Band bottom of a hexagonal array of quantum dots with space group P3̄m1

A particle in the infinite continuum has H = −∇²/(4π²) + V. The cell is spanned by two unit vectors 120° apart and a perpendicular one of length 0.8. With centres in fractional coordinates, V = −6 in balls of radius 0.23 centred at (1/3, 2/3, 0.2) and (2/3, 1/3, 0.8); and V = 0 elsewhere. Bound its least energy E₀.

Bounds are rounded outwards (lower ones down, upper ones up), and each term in a sum's upper bound is rounded up. Percentage widths come from the printed numbers.

The balls fill f = 2×(4π/3)×0.23³/(0.8×√3/2) ≈ 0.1471 of the cell. So ⟨V⟩ ≈ −0.883, its variance is σ² ≈ 4.517, and −6 ≤ E₀ ≤ −0.88. Wave vectors are listed in the reciprocal basis, so exp(2πi G·r) is periodic for integers G = (h, j, l), and |G|² = (4/3)[h² + hj + j² + 1.171875l²]. The ground state is periodic, and every wave but the constant has kinetic energy t = |G|² ≥ 4/3. Temple's bound fails, since 4/3 − 6 doesn't exceed ⟨V⟩. Capping all those t at 4/3 lowers H to 4/3 + V minus 4/3 times the projector on the constant. So E is a lower bound if 4/3 + V − E is positive, with harmonic mean at least 4/3. At E = −4.91 that mean is 1/(0.1471/(4/3 − 1.09) + 0.8529/(4/3 + 4.91)) ≈ 1.349.

The Fourier coefficients are V(G) = V f F S, where F = 3(sin x − x cos x)/x³ at x = 2π|G| × radius, and S is the mean of exp(−2πi G·r) over the centres. Let w sum |V(G)|² over a set of equivalent G, so that by Parseval the w total σ². Off the constant, H ≥ t − 6, so by the Schur complement any E below −14/3 with Σ w/(t − 6 − E) ≤ ⟨V⟩ − E is a lower bound. Try E = −4.94, with F and w calculated from unrounded values:

G | count | t | x | F | S | w | w/(t − 1.06) ≤
(1, 0, 0) | 6 | 4/3 | 1.67 | 0.748 | −0.5 | 0.6537 | 2.392
(0, 0, 1) | 2 | 1.5625 | 1.81 | 0.710 | 0.309 | 0.0749 | 0.150
(1, 0, 1) | 6 | 139/48 | 2.46 | 0.512 | −0.978 | 1.1735 | 0.640
(0, 1, 1) | 6 | 139/48 | 2.46 | 0.512 | 0.669 | 0.5492 | 0.300
(1, 1, 0) | 6 | 4 | 2.89 | 0.379 | 1 | 0.6707 | 0.229
(2, 0, 0) | 6 | 16/3 | 3.34 | 0.248 | −0.5 | 0.0722 | 0.017
(1, 1, 1) | 12 | 5.5625 | 3.41 | 0.229 | 0.309 | 0.0469 | 0.011
(0, 0, 2) | 2 | 6.25 | 3.61 | 0.176 | −0.809 | 0.0316 | 0.007

The remaining 1.244, or 28% of σ², has t ≥ 331/48 and adds at most 0.214. The total, 3.960, is under ⟨V⟩ − E ≥ 4.057, so E₀ ≥ −4.94, which is worse than −4.91.

In real space, cut out a ball of radius 0.33 around each dot, with a free (Neumann) wall, which can only lower the energy. These don't overlap, and H ≥ 0 between them. At E = −3.52 the radial solution sin(qr)/r has q ≈ 9.895, no node, and u′/u ≈ −12.77 at r = 0.23. The outer solution, with decay rate 11.79 and no slope at the wall, has the lower value −12.88 there. Joined, they make a positive u with Hu ≥ Eu, so E₀ ≥ −3.52, which is better than −4.91.

Now keep all waves below t = Λ, and write [g] for a function's matrix in them. Schur's bound subtracts ([V²] − [V]²)/(Λ − 6 − E) from [V]. Capping the kinetic energy at Λ replaces [V] by [1/(Λ + V − E)]⁻¹ − Λ + E, since a positive g is at least [1/g]⁻¹. Either way, E is a lower bound if t plus that matrix has no eigenvalue below E.

waves | Λ | Ritz (upper) | Schur | capped | width/(⟨V⟩ − E₀) | time
1 | 4/3 | −0.88 | −5.63 | −4.91 | 167% | 3 ms
21 | 4 | −2.37 | −4.99 | −3.73 | 56% | 4 ms
47 | 6.90 | −3.02 | −3.91 | −3.49 | 20% | 6 ms
149 | 14.1 | −3.25 | −3.40 | −3.37 | 5.0% | 28 ms
393 | 26.9 | −3.284 | −3.328 | −3.323 | 1.6% | 0.2 s
977 | 148/3 | −3.291 | −3.309 | −3.307 | 0.66% | 2.0 s

So −3.307 ≤ E₀ ≤ −3.291. The table's percentages take ⟨V⟩ − E₀ as 2.408. From 149 waves on, the width falls about as Λ^−1.6. The Ritz state has kinetic energy 1.8, and 85% of its weight in the balls, which fill 15%.

Second-order perturbation theory has Σw/t ≈ 0.490 + 0.048 + 0.405 + 0.190 + 0.168 + 0.014 + 0.008 + 0.005, plus at most 0.181. Its energy, in [−2.40, −2.21], is provably too high.

At other strengths:

V scaled by | ⟨V⟩ | capped, one wave | E₀ from 393 waves
−1 | 0.88 | 0.16 | [0.324, 0.332]
0.25 | −0.22 | −0.64 | [−0.342, −0.339]
1 | −0.88 | −4.91 | [−3.323, −3.284]
4 | −3.53 | −22.88 | [−20.52, −20.31]